Deep tunnelling of CD₃ in 2-methyl-1,3-dioxolane

The CD₃ group of 2-methyl-1,3-dioxolane (SMILES CC1OCCO1), in one puckered conformation, turns about its C–C bond. In cm⁻¹, on 2π-periodic functions,

H = −2.83 d²/dφ² + V, V = 1011(1 − cos 3φ)/2 + 8(1 − cos 6φ)/2.

V was fitted to MP2/def2-TZVP energies along a relaxed scan, and F = 2.83 comes from the reduced moment of inertia; the rounded numbers define H.

The ground state, of energy E₀, has period 2π/3. The lowest level whose state gains a phase exp(2πi/3) over that angle lies higher by δ. Bound δ without subtracting two energies. All claims are about this model, not about experiment.

Bounds on E₀, δ and the integrals M and R are rounded outwards (lower ones down, upper ones up), but the tabulated q± and ψ± to the nearest. Ratios, percentages and bounds on δ come from the printed numbers.

Put θ = 3φ, let ψ be the ground state, and write M = ∫ψ² dθ and R = ∫ψ⁻² dθ over one period. Write the other state as fψ, with f(θ + 2π) = exp(2πi/3)f(θ). Then δ = min 25.47∫ψ²|f′|²/∫ψ²|f|². Over any period f changes by √3|f|, so by Cauchy–Schwarz 3|f|² ≤ R∫ψ²|f′|², and δ ≥ 76.41/(MR). Since 4·8 < 1011, V rises all the way from θ = 0 to π, and ψ falls. Now try f = 1 + (exp(2πi/3) − 1)t, with t(θ) = R⁻¹∫₀^θ ψ⁻². It has |f|² = 1 − 3t(1 − t), and ψ²t ≤ θ/R up to π, so ∫ψ²|f|² ≥ M − 3π²/R and δ ≤ 76.41/(MR − 3π²).

A rough E₀ is enough. With c = cos θ, exp(3.07c) has local energy 273.4478 − 427.3071c + 232.0522c² ≥ 76.7, which is Barta's lower bound. The state cos^12(θ/2) has ⟨c⟩ = 12/13 and energy 25.47·12²/92 + 1011/26 + 8·25/(13·14) ≈ 39.87 + 38.88 + 1.10. So 76.7 ≤ E₀ ≤ 79.9.

Start at the barrier top with ψ = 1, ψ′ = 0, and follow ψ″ = qψ, q = (V − E₀)/25.47, into the well. By Sturm's comparison a larger q makes ψ larger. On 6 steps of 30°, use q₊ = (max V − 76.7)/25.47 or q₋ = (min V − 79.9)/25.47, with values of ψ± at each step's end:

θ | V | q₋ | q₊ | ψ₋ | ψ₊
180° to 150° | 1011.0 to 945.3 | 33.98 | 36.68 | 10.6 | 11.9
150° to 120° | 945.3 to 764.3 | 26.87 | 34.10 | 170 | 258
120° to 90° | 764.3 to 513.5 | 17.02 | 26.99 | 1660 | 4160
90° to 60° | 513.5 to 258.8 | 7.022 | 17.15 | 8380 | 41000
60° to 30° | 258.8 to 69.7 | −0.3995 | 7.148 | 19700 | 209000
30° to 0° | 69.7 to 0.0 | −3.137 | −0.2739 | held | 499000

The first entries are cosh(5.829π/6) and cosh(6.057π/6). ψ₋ is held constant from the step on which it would turn down, since the true ψ keeps rising. Integrating exactly, M ≤ 2∫ψ₊² ≤ 1.56×10¹¹ and R ≤ 2∫ψ₋⁻² ≤ 0.344, which already proves δ ≥ 1.42×10⁻⁹ cm⁻¹. The table refines the steps, and its starred rows use 79.727 ≤ E₀ ≤ 79.729, from 13 plane waves and a Schur complement.

steps | M | R | δ | upper/lower | time
6 | [6.50×10⁸, 1.56×10¹¹] | [0.330, 0.344] | [1.42×10⁻⁹, 3.57×10⁻⁷] | 250 | 1 ms
20 | [5.31×10⁹, 2.87×10¹⁰] | [0.3304, 0.3326] | [8.00×10⁻⁹, 4.36×10⁻⁸] | 5.5 | 2 ms
100 | [1.02×10¹⁰, 1.54×10¹⁰] | [0.33071, 0.33152] | [1.49×10⁻⁸, 2.27×10⁻⁸] | 1.52 | 7 ms
500 | [1.15×10¹⁰, 1.36×10¹⁰] | [0.33079, 0.33142] | [1.69×10⁻⁸, 2.01×10⁻⁸] | 1.19 | 40 ms
2500 | [1.18×10¹⁰, 1.33×10¹⁰] | [0.33081, 0.33140] | [1.73×10⁻⁸, 1.96×10⁻⁸] | 1.13 | 200 ms
2500* | [1.195×10¹⁰, 1.211×10¹⁰] | [0.3313523, 0.3313619] | [1.904×10⁻⁸, 1.930×10⁻⁸] | 1.014 | 200 ms
20000* | [1.2020×10¹⁰, 1.2041×10¹⁰] | [0.3313562, 0.3313578] | [1.9150×10⁻⁸, 1.9185×10⁻⁸] | 1.0018 | 1.3 s

At 2500 steps the rough E₀ accounts for 89% of ln(upper/lower). In the end E₀ is known to 0.002 cm⁻¹ and δ to 3.5×10⁻¹¹, or 0.18% of itself; subtraction would need both levels to 13 digits (uncertified, it gives 1.9167×10⁻⁸). Half a tunnelling period of the CD₃ group in 2-methyl-1,3-dioxolane is about 0.00087 s. Mathieu's deep-well formula 152.82·√(2/π)·s^(3/4)·exp(−4√s), with s = 1011/25.47 ≈ 39.6938 and the term 8(1 − cos 6φ)/2 ignored, gives 2.19×10⁻⁸, or 1.14 times the lower bound.

Gaps and ratios use the printed bounds unless stated. Intermediate decimals and uncertified values are each rounded from full precision. The final bounds are the row with 20000 steps, and the worked staircase is the first row.